Is there a gap in a qubit chain with the moves 001 ↔ 100 and 011 ↔ 101?

Each site of an infinite chain has the states |0⟩, |1⟩, and H = Σhᵢ, where hᵢ acts on 3 consecutive sites as P₁ + P₂ + P₃, with orthogonal projectors on
P₁: 2|001⟩ − |100⟩
P₂: 2|011⟩ − 3|101⟩
P₃: |111⟩
Bound Δ, the infimum of the positive spectrum over all finite defects and domain walls between zero-energy states.

All bounds are rounded outwards (lower ones down, upper ones up). The percentage width comes from the printed bounds, as does the percentage after “at least”, which is rounded down.

The moves conserve the count N(1). Up to period 3, the repeating pattern on which no term acts is 0.

Upper bounds. H maps a finite defect in such patterns only to other shapes and positions of it, and any positive level among these is at least Δ (z is the Bloch phase per step, tried at ±1). A search of hundreds of defects for low levels gave this example:
- …000 1 000… only hops, in steps of 2. On it 5H = 5 − 2z − 2z⁻¹. At z = 1 this is 1/5.

On 4 sites, h₁+h₂ splits the strings on which it acts into connected classes:
0001 0100 (and 2 more with this spectrum): [[4,−2], [−2,1]]/5, eigenvalues 0, 1
0011 0101 1001 1100: [[72,−30,−26,0], [−30,45,0,0], [−26,0,65,−26], [0,0,−26,13]]/65, characteristic polynomial x(x − 1)(325x² − 650x + 193), eigenvalues 0, (65 − 2√429)/65, 1, (65 + 2√429)/65
0111 1011 1101: [[17,−6,0], [−6,13,−6], [0,−6,9]]/13, characteristic polynomial (x − 1)(169x² − 338x + 81), eigenvalues (13 − 2√22)/13, 1, (13 + 2√22)/13
1110: 1
1111: 2

On 5 sites, h₁+h₂+h₃ has these lowest classes:
00001 00100 10000: [[4,−2,0], [−2,5,−2], [0,−2,1]]/5, eigenvalues 0, 3/5, 7/5
00010 01000: [[4,−2], [−2,1]]/5, eigenvalues 0, 1
00011 00101 01001 01100 10001 10100: [[72,−30,−26,0,0,0], [−30,97,0,0,−26,0], [−26,0,65,−26,0,0], [0,0,−26,33,0,−30], [0,−26,0,0,65,−26], [0,0,0,−30,−26,58]]/65, eigenvalues 0, 3/5 (×2), 7/5 (×2), 2
00110 01010 10010 11000: [[72,−30,−26,0], [−30,45,0,0], [−26,0,65,−26], [0,0,−26,13]]/65, characteristic polynomial x(x − 1)(325x² − 650x + 193), eigenvalues 0, (65 − 2√429)/65, 1, (65 + 2√429)/65
00111 01011 01101 10011 10101 11001 11100: [[137,−30,0,−26,0,0,0], [−30,65,−30,0,0,0,0], [0,−30,65,0,−30,0,0], [−26,0,0,85,−30,−26,0], [0,0,−30,−30,90,0,0], [0,0,0,−26,0,65,−26], [0,0,0,0,0,−26,78]]/65, eigenvalues 0.282, 0.544, 0.986, 1.18, …
01110 10110 11010: [[17,−6,0], [−6,13,−6], [0,−6,9]]/13, characteristic polynomial (x − 1)(169x² − 338x + 81), eigenvalues (13 − 2√22)/13, 1, (13 + 2√22)/13
01111 10111 11011 11101: [[30,−6,0,0], [−6,26,−6,0], [0,−6,13,−6], [0,0,−6,22]]/13, characteristic polynomial (x − 2)(169x³ − 845x² + 1228x − 480), eigenvalues 0.629, 1.68, 2, 2.69

A short certificate, checked exactly, is M = 0.15{h₁,h₂} + 0.45{h₂,h₃} + 0.4{h₃,h₄} + 0.35{h₁,h₃} + 0.65{h₂,h₄} + {h₁,h₄} + ΣᵢΣ_P aᵢ(P) Pᵢ ≥ 0, where h = ΣP:
projector | a₁, a₂, a₃, a₄ | 1 − Σa
P₁ | 0.1, 0.26, 0.25, 0.31 | 0.08
P₂ | 0.15, 0.55, 0.4, −0.18 | 0.08
P₃ | 0.3, 0.45, 0.21, −0.04 | 0.08
The anticommutators have total weight 1 at each distance up to 3, as in H², and farther terms commute and have products ≥ 0. So the translates of M add up to at most H² − 0.08H, and Δ ≥ 0.08.

Lower bounds. Let εₘ be the least nonzero level of m consecutive terms with open ends. Terms more than 2 apart commute, so their products are ≥ 0, and ‖h‖ ≤ 1. Squaring the block and adding its translates, as Knabe did, then gives Δ ≥ (mεₘ − 2²)/(m − 2), which no length below makes positive. More flexibly, a semidefinite program makes Σᵢⱼhᵢhⱼ/(m − |i − j|) − γΣhᵢ/m + Y⊗1 − 1⊗Y ≥ 0 on the block, where Y acts on the excited states of m − 1 terms, within each class of strings that they connect. Over all translates Y cancels and only distant products are missing, so H² ≥ γH and Δ ≥ γ.
m | largest matrix | εₘ ≥ | in the class of | unknowns in Y | γ | seconds
3 | 7 | 0.2783 | 01110 | 17 | 0.000832 | 0.03
4 | 13 | 0.2082 | 000111 | 71 | 0.1913 | 0.05
5 | 24 | 0.2082 | 0001110 | 269 | 0.199999 | 0.09
6 | 46 | 0.1818 | 00000111 | – | not run | 0.01
7 | 86 | 0.1818 | 000001110 | – | not run | 0.03
8 | 166 | 0.1709 | 0000000111 | – | not run | 0.06
9 | 314 | 0.1709 | 00000001110 | – | not run | 0.2

What mattered at m = 5. Each version of that inequality is limited by a worst block state (uncertified), whose products at distance 0, 1, … add up to about the best γ, in units of its energy. With Y = 0 it has 18, 14, 50, 2, 16% of its energy on successive terms, whereas Y forces equal shares.
version | % of its energy in the leading parts of h | products by distance | γ
Y = 0 | P₁: 60, P₃: 24, P₂: 16 | 1.000, −0.330, −0.795, 0.010, 0.005 | none
no products beyond distance 2 | P₁: 91, P₂: 5, P₃: 4 | 1.000, −0.201, −0.605 | 0.1947
full | P₁: 100 | 1.000, ≈0, −0.800, ≈0, ≈0 | 0.199999

So 0.199999 ≤ Δ ≤ 1/5, a width of under 0.001% of the upper bound. The level ε₉ ≤ 0.1710, with 24, 37, 5, 23, 1, 8, <1, 2, ≈0% of its energy on successive terms, lies at least 14% below Δ: the ends put it inside the bulk gap.